Which solvable potential comes closest to a cored logarithmic potential?

In the continuum in three dimensions, H = −∇² + V(r) (ħ = 1, mass ½), with V(r) = 10 ln(1 + r²). With n radial nodes, bound the levels (n = 0, ℓ = 4), (n = 3, ℓ = 0), (n = 0, ℓ = 6) and (n = 2, ℓ = 3) by pointwise comparison with solvable potentials. Errors, in brackets, are relative to the kinetic energy.

Bounds are rounded outwards (lower ones down, upper ones up). Errors and the gap come from the printed numbers.

Let U be V plus the centrifugal term. If U − W ≥ c everywhere, min–max puts each level above c plus W's level, and U − W ≤ c puts it below. Each c is proved in interval arithmetic, for rounded parameters. Only some of the forms tried are listed. On each side the last is the best, leaving aside any that barely improves on a simpler one. Errors are measured from the middle of the node count's interval.

For n = 0, ℓ = 4, U = 10 ln(1 + r²) + 20/r², and a validated node count gives 23.0253 < E < 23.0254, with a kinetic energy near 7.69.
- The Coulomb form, W = s(s − 1)/r² − b/r, has the level −b²/(2n + 2s)². With s = 5 and b = 27.7: W = 20/r² − 27.7/r and U − W ≥ 29.834, tightest at r ≈ 1.8. Adding −(27.7/10)² ≈ −7.673 gives E ≥ 22.16 (11%).
- The Pöschl–Teller form, W = α²s(s − 1)/sinh²(αr) − α²b(b + 1) sech²(αr), has the level −α²(b − s − 2n)² if b > s + 2n. With α = 0.4, s = 4.69 and b = 11.9: W = 2.768976/sinh²(0.4r) − 24.5616 sech²(0.4r) and U − W ≥ 31.3034, tightest at r ≈ 2.3. Adding −(0.4·7.21)² ≈ −8.3175 gives E ≥ 22.985 (0.52%).
- From below, the search found no gain from moving s away from 5 in the Coulomb form.
- The oscillator form, W = s(s − 1)/r² + b²r², has the level b(4n + 2s + 1). With s = 5 and b = 1.45: W = 20/r² + 2.1025r² and U − W ≤ 7.698, tightest at r ≈ 1.9. Adding 1.45·11 ≈ 15.950 gives E ≤ 23.65 (8.1%).
- The trigonometric Rosen–Morse form, W = s(s − 1)α²/sin²(αr) − bα cot(αr), has the level −b²/(2n + 2s)² + α²(n + s)² inside a wall at π/α. With α = 0.41, s = 6.57 and b = 37.4: W = 6.15160269/sin²(0.41r) − 15.334 cot(0.41r) and U − W ≤ 23.9077, tightest at r ≈ 1.4 and 2.3. Adding 2.6937² − (37.4/13.14)² ≈ −0.8452 gives E ≤ 23.063 (0.49%).
- From above, the search found no gain from moving s away from 5 in the oscillator form.
The gap is 1.0%. This is how far the two best curves lie from U:
r | 1.1 | 1.5 | 1.9 | 2.4 | 3
probability inside r | 2% | 18% | 49% | 84% | 98%
Pöschl–Teller, below | 0.1003 | 0.0181 | 0.0178 | 0.0052 | 0.2212
trigonometric Rosen–Morse, above | 0.1664 | 0.0045 | 0.0164 | 0.0007 | 0.1469

For n = 3, ℓ = 0, U = 10 ln(1 + r²), and a validated node count gives 26.145 < E < 26.146, with a kinetic energy near 7.69.
- Pöschl–Teller, with α = 0.44, s = 0.97 and b = 11.9: W = −0.00563376/sinh²(0.44r) − 29.719536 sech²(0.44r) and U − W ≥ 30.386, tightest at r ≈ 0.30 and 2.8. Adding −(0.44·4.93)² ≈ −4.705 gives E ≥ 25.68 (6.1%).
- Oscillator, with s = 1 and b = 1.17: W = 1.3689r² and U − W ≤ 11.255, tightest at r ≈ 2.5. Adding 1.17·15 ≈ 17.550 gives E ≤ 28.81 (35%).
- Trigonometric Rosen–Morse, with α = 0.55, s = 2.53 and b = 17.8: W = 1.17094725/sin²(0.55r) − 9.79 cot(0.55r) and U − W ≤ 21.11, tightest at r ≈ 0.47 and 3.2. Adding 3.0415² − (17.8/11.06)² ≈ 6.661 gives E ≤ 27.78 (21%).

For n = 0, ℓ = 6, U = 10 ln(1 + r²) + 42/r², and a validated node count gives 28.2407 < E < 28.2408, with a kinetic energy near 8.51.
- Coulomb, with s = 7 and b = 40.6: W = 42/r² − 40.6/r and U − W ≥ 36.026, tightest at r ≈ 2.4. Adding −(40.6/14)² ≈ −8.410 gives E ≥ 27.61 (7.4%).
- Pöschl–Teller, with α = 0.31, s = 6.39 and b = 15.7: W = 3.30988581/sinh²(0.31r) − 25.196459 sech²(0.31r) and U − W ≥ 36.5471, tightest at r ≈ 1.9 and 2.9. Adding −(0.31·9.31)² ≈ −8.3296 gives E ≥ 28.217 (0.28%).
- Oscillator, with s = 7 and b = 1.16: W = 42/r² + 1.3456r² and U − W ≤ 11.404, tightest at r ≈ 2.5. Adding 1.16·15 ≈ 17.400 gives E ≤ 28.81 (6.7%).
- Trigonometric Rosen–Morse, with α = 0.3, s = 8.94 and b = 53.5: W = 6.388524/sin²(0.3r) − 16.05 cot(0.3r) and U − W ≤ 30.0185, tightest at r ≈ 1.9 and 3.0. Adding 2.682² − (53.5/17.88)² ≈ −1.7600 gives E ≤ 28.259 (0.21%).

For n = 2, ℓ = 3, U = 10 ln(1 + r²) + 12/r², and a validated node count gives 28.707 < E < 28.708, with a kinetic energy near 8.22.
- Coulomb, with s = 4 and b = 34.2: W = 12/r² − 34.2/r and U − W ≥ 33.168, tightest at r ≈ 2.1. Adding −(34.2/12)² ≈ −8.123 gives E ≥ 25.04 (45%).
- Pöschl–Teller, with α = 0.35, s = 3.68 and b = 14.7: W = 1.208144/sinh²(0.35r) − 28.271775 sech²(0.35r) and U − W ≥ 34.532, tightest at r ≈ 1.0 and 3.2. Adding −(0.35·7.02)² ≈ −6.037 gives E ≥ 28.49 (2.6%).
- Oscillator, with s = 4 and b = 1.05: W = 12/r² + 1.1025r² and U − W ≤ 13.153, tightest at r ≈ 2.8. Adding 1.05·17 ≈ 17.850 gives E ≤ 31.01 (28%).
- Trigonometric Rosen–Morse, with α = 0.37, s = 5.77 and b = 38.4: W = 3.76788501/sin²(0.37r) − 14.208 cot(0.37r) and U − W ≤ 26.777, tightest at r ≈ 1.1 and 3.4. Adding 2.8749² − (38.4/15.54)² ≈ 2.159 gives E ≤ 28.94 (2.8%).

By these comparisons, the step from (n = 0, ℓ = 4) up to (n = 3, ℓ = 0) is between 2.6 and 4.8, which proves their order.